Barta bounds for the 5fπ level of LiHe⁴⁺ at R = 6

An electron in ℝ³ has H = −½Δ − 3/r_A − 2/r_B in atomic units, with A and B fixed 6 apart. With ξ = (r_A+r_B)/6 and η = (r_B−r_A)/6, 5fπ is ρe^(iφ)f(ξ)g(η), in cylindrical ρ and φ, where f has one node and g has 2 nodes. We enclose its energy E without any integral.

Bounds are rounded outwards (lower ones down, upper ones up). Gaps come from the printed bounds.

For E = −(1/18)p², 2r_Ar_B(H−E) acts on fg as the sum of
X = −(ξ²−1)∂² − 4ξ∂ + p²(ξ²−1) − 30ξ and Y = −(1−η²)∂² + 4η∂ + p²(1−η²) − 6η.
X's second eigenvalue α and Y's third β grow with p and cancel at 5fπ, so α + β ≥ 0 at some p proves E ≥ −(1/18)p². Barta's inequality, applied between the nodes, keeps them within the ranges of Xf/f and Yg/g for trial functions with the right numbers of nodes. These ratios have poles unless Xf and Yg vanish at the nodes.

From below, take p = 3.07, t = (ξ−1)/(ξ+1) in [0,1), and f = (ξ+1)^(2.89) e^(−3.07ξ)h(t). Then Xf/f has the term (6.14×4.89 − 30)ξ ≥ 0.0246, and the rest is −23.5246 − 11.2421t − [t(1−t)²h″ + (2 − 8.5t − 5.78t²)h′]/h. Put h = (t−0.216)exp(∫v dt) with v ≈ 0.3980, which makes Xf vanish at 0.216. That makes the rest
−15.0613 − 0.8179t + 1.8210t² − 0.1584t³,
whose turning and end values are −15.0613 at t = 0, −15.1550 at 0.23 and −14.2164 at 1. Adding the ξ term's 0.0246, α ≥ −15.131.
Put g = (η+0.28)(η−0.67)exp(∫v dη) with v = ℓ + (η+0.28)(η−0.67)(−0.15), where ℓ ≈ 0.7202 + 0.9830η has the least degree that makes Yg vanish at −0.28 and 0.67. Then Yg/g = 9.4249 − 6η − 9.4249η² − (1−η²)(1.6016 + 1.2589η + 0.8603η² − 0.3125η³ + 0.0225η⁴) + 4η(0.7484 + 1.0415η − 0.15η²) − (−7.5494 − 4.2477η − 4.0491η² + 0.6η³), the last bracket coming from differentiating the factor (η+0.28)(η−0.67). That is
15.3727 − 0.0177η − 0.4683η² + 0.3714η³ + 0.8378η⁴ − 0.3125η⁵ + 0.0225η⁶,
whose turning and end values are 15.7234 at η = −1, 15.2684 at −0.60, 15.3728 at −0.02, 15.3322 at 0.43 and 15.8058 at 1. So β ≥ 15.268, α + β ≥ 0.137, and E ≥ −(1/18)(3.07)² ≥ −0.5237. Here and below, coefficients are shown rounded, but each step and value uses the exact ones.

From above, take p = 3.01, and f = (ξ+1)^(2.98) e^(−3.01ξ)h(t). Then Xf/f has the term (6.02×4.98 − 30)ξ ≤ −0.0204, and the rest is −23.900 − 11.860t − [t(1−t)²h″ + (2 − 8.08t − 5.96t²)h′]/h. Put h = (t−0.223)exp(∫v dt) with v ≈ 0.365, which makes Xf vanish at 0.223. That makes the rest
−15.661 − 1.789t + 1.711t² − 0.133t³,
whose turning and end values are −15.661 at t = 0, −16.150 at 0.56 and −15.872 at 1. Adding the ξ term's −0.0204, α ≤ −15.68.
Put g = (η+0.27)(η−0.66)exp(∫v dη) with v = ℓ + (η+0.27)(η−0.66)(−0.14), where ℓ ≈ 0.717 + 0.829η has the least degree that makes Yg vanish at −0.27 and 0.66. Then Yg/g = 9.060 − 6η − 9.060η² − (1−η²)(1.433 + 1.030η + 0.573η² − 0.247η³ + 0.020η⁴) + 4η(0.742 + 0.883η − 0.14η²) − (−7.978 − 4.073η − 3.424η² + 0.56η³)
= 15.605 + 0.009η − 1.242η² + 0.157η³ + 0.553η⁴ − 0.247η⁵ + 0.020η⁶,
whose turning and end values are 15.016 at η = −1, 14.994 at −0.92, 15.605 at 0.003 and 14.854 at 1. So β ≤ 15.61, α + β ≤ −0.07, and E ≤ −(1/18)(3.01)² ≤ −0.503.

At p = 3.07, α's floor −15.131 becomes −19.46 with the node 0.216 at 0.206 and −16.25 with the node 0.216 at 0.226. At p = 3.07, β's floor 15.268 becomes 14.58 with the node −0.28 at −0.33, 14.23 with the node −0.28 at −0.23, 11.64 with the node 0.67 at 0.62, 13.12 with the node 0.67 at 0.72 and 15.00 without the coefficient −0.15. Without (ξ+1)^(2.89), Xf/f would fall like −17.72ξ and give no bound.

Tuning p, the nodes and the polynomials in the two exponents, of the listed degrees in t and η, gives these bounds on E. It starts from a fit to the finite-difference results below. The slack is how far the floors lie under α and β at the true p.
degrees | lower | upper | gap/(−E) | slack under α, β | time
1, 2 | −0.524 | −0.506 | 3.5% | 0.05, 0.3 | 90 ms
1, 3 | −0.5196 | −0.5109 | 1.7% | 0.05, 0.07 | 90 ms
2, 4 | −0.5178 | −0.5167 | 0.21% | 0.009, 0.02 | 90 ms
2, 5 | −0.51754 | −0.51723 | 0.060% | 0.009, 0.003 | 0.1 s
3, 6 | −0.517325 | −0.517273 | 0.010% | 8×10⁻⁵, 0.0008 | 0.2 s
4, 8 | −0.5173100 | −0.5173076 | 0.00046% | 1×10⁻⁵, 5×10⁻⁵ | 0.2 s
5, 10 | −0.51730884 | −0.51730872 | 2.3×10⁻⁵% | <10⁻⁶, 3×10⁻⁶ | 0.4 s

Finite differences, uncertified, give E ≈ −0.517309 and α = −β ≈ −15.35, with f vanishing at t ≈ 0.219 and g vanishing at η ≈ −0.282 and 0.666.